TM gap above band 6 of a rectangular photonic crystal of round rods, with plane group p2gg

Light in the plane of an infinite crystal obeys −∇²E = (2πν)² εE, for the field perpendicular to the plane, where ν is 1 over the vacuum wavelength. The cell is spanned by perpendicular vectors of lengths 1 and 1.25. With centres in fractional coordinates, ε = 12 in discs of radius 0.05 centred at (0.15, 0.85), (0.35, 0.35), (0.65, 0.65) and (0.85, 0.15); ε = 12 in discs of radius 0.07 centred at (0, 1/2) and (1/2, 0); and ε = 1 elsewhere. Bound max ν₆(k) and min ν₇(k) over the Brillouin zone.

Bounds, including that on |k|, are rounded outwards (lower ones down, upper ones up). So are the percentages that bound gap/midgap, which come from the printed bounds on ν.

Wave vectors are listed in the reciprocal basis, so exp(2πi G·r) is periodic for integers G = (h, j), and |G|² = h² + 0.64j². The discs fill f = 4×π×0.05²/1.25 ≈ 0.02513 and 2×π×0.07²/1.25 ≈ 0.02463 of the cell. So ε has mean 1.547 and Fourier coefficients 11 × Σ f F S, where F = 2J₁(x)/x at x = 2π|G| × radius, and S is the mean of exp(−2πi G·r) over the centres. These are the first few, with each entry calculated from unrounded values:

G | G² | x | F | S | coefficient
(0, 1) | 0.64 | 0.25, 0.35 | 0.992, 0.985 | 0, 0 | 0
(1, 0) | 1 | 0.31, 0.44 | 0.988, 0.976 | 0, 0 | 0
(1, 1) | 1.64 | 0.40, 0.56 | 0.980, 0.961 | 0.345, −1 | −0.167
(0, 2) | 2.56 | 0.50, 0.70 | 0.969, 0.939 | −0.309, 1 | 0.172
(1, 2) | 3.56 | 0.59, 0.83 | 0.957, 0.916 | 0.769, 0 | 0.204
(2, 0) | 4 | 0.63, 0.88 | 0.951, 0.906 | −0.309, 1 | 0.164
(2, 1) | 4.64 | 0.68, 0.95 | 0.944, 0.892 | 0.769, 0 | 0.201

Write [g] for a function's matrix in the kept plane waves. Ritz's method, with [ε], gives upper bounds. By Cauchy–Schwarz, multiplication by a positive g is at least the operator that is [1/g]⁻¹ on those waves and 0 on the rest. Apply that to g = c − ε, with a constant c > 12. The omitted waves then decouple and see ε = c. So replacing [ε] by c − [1/g]⁻¹ gives lower bounds, so long as each omitted wave has |k + G|² ≥ cν².

Symmetry and time reversal leave 1/4 of the zone, a quadrilateral with corners Γ = (0, 0), Y = (0, 1/2), X = (1/2, 0) and S = (1/2, 1/2). There |k| ≤ 0.6404, so c = (least omitted |G| − 0.6404)²/1.21², rounded down, serves up to ν = 1.21. Where a coarse search puts the edges:

waves | next G² | c | ν₆ at S | ν₇ at (0, 1/4) | time
15 | 4 | 1.26 | ≤ 0.919, no lower bound | ≤ 1.087, no lower bound | 4 ms
47 | 11.56 | 5.2 | ≤ 0.835, no lower bound | ≤ 1.082, no lower bound | 7 ms
133 | 35.24 | 19.1 | [0.727, 0.798] | [1.043, 1.075] | 40 ms
353 | 89.96 | 53.4 | [0.7790, 0.7882] | [1.0674, 1.0708] | 0.4 s

With 353 waves, the symmetry points and corners have:

k | vacuum ν² | ν₆ | ν₇
Γ | 0, 16/25 (×2), 1 (×2), 41/25 (×4) | [0.741, 0.750] | [1.083, 1.090]
Y | 4/25 (×2), 29/25 (×4), 36/25 (×2) | [0.753, 0.763] | [1.089, 1.093]
X | 1/4 (×2), 0.89 (×4), 9/4 (×2) | [0.729, 0.738] | [1.075, 1.081]
S | 0.41 (×4), 1.69 (×4) | [0.779, 0.789] | [1.116, 1.124]

The quadratic form is convex in k. So on a triangle, the top Ritz value in the centre's six lowest states is greatest at a corner, and bounds ν₆ from above. Five triangles give ν₆ ≤ 0.818:

corners | its ν there
Γ, Y, (1/4, 1/4) | 0.768, 0.803, 0.809
Γ, X, (1/4, 1/4) | 0.811, 0.788, 0.794
(1/4, 1/4), Y, S | 0.796, 0.808, 0.818
(1/4, 1/4), X, (1/2, 1/4) | 0.809, 0.751, 0.777
(1/4, 1/4), (1/2, 1/4), S | 0.800, 0.778, 0.809

For ν₇, take the lower-bound form, replace it by its tangent in k at the centre, and add a large penalty, of rank six, on its own six lowest states there. The least eigenvalue is then at most ν₇², and concave in k, so it's least at a corner. Five triangles give ν₇ ≥ 1.028:

corners | its ν there
Γ, Y, (1/4, 1/4) | 1.045, 1.045, 1.049
Γ, (1/4, 0), (1/4, 1/4) | 1.062, 1.064, 1.047
(1/4, 0), X, (1/4, 1/4) | 1.064, 1.049, 1.060
(1/4, 1/4), Y, S | 1.059, 1.028, 1.081
(1/4, 1/4), X, S | 1.057, 1.033, 1.083

Now bisect the worst cell repeatedly, each half keeping its parent's bound if that is better.

triangles | max ν₆ ≤ | min ν₇ ≥ | gap/midgap ≥ | time
2 + 2 | 0.865 | 0.966 | 11.0% | 0.2 s
5 + 5 | 0.818 | 1.028 | 22.7% | 0.7 s
20 + 20 | 0.797 | 1.059 | 28.2% | 2.6 s
80 + 80 | 0.789 | 1.067 | 29.9% | 9.9 s

So 0.789 < ν < 1.067 has no TM mode. Conversely ν₆ ≥ 0.779 at S and ν₇ ≤ 1.0708 at (0, 1/4), which encloses both edges and limits the ratio to 31.6%. Before rounding, the cutoff's uncertainty in those two levels makes up 95% of the enclosures' combined width. Those two Ritz states hold 76% and 10% of their electric energy where ε = 12.

TE modes fill this gap: band 3 runs from below 0.624 at S to above 0.976 at Y and band 6 runs from below 0.919 at X to above 1.163 at S.

With 147 waves and other sizes:

radius | max ν₆ | min ν₇
0.035, 0.055 | [0.761, 0.941] | [1.049, 1.159]
0.045, 0.065 | [0.708, 0.841] | [1.009, 1.120]
0.055, 0.075 | [0.660, 0.758] | [0.968, 1.075]
0.065, 0.085 | [0.615, 0.694] | [0.918, 1.026]

Raising ε anywhere lowers every frequency, so 0.841 < ν < 0.968 stays free of TM modes even if each radius errs independently by up to 0.005.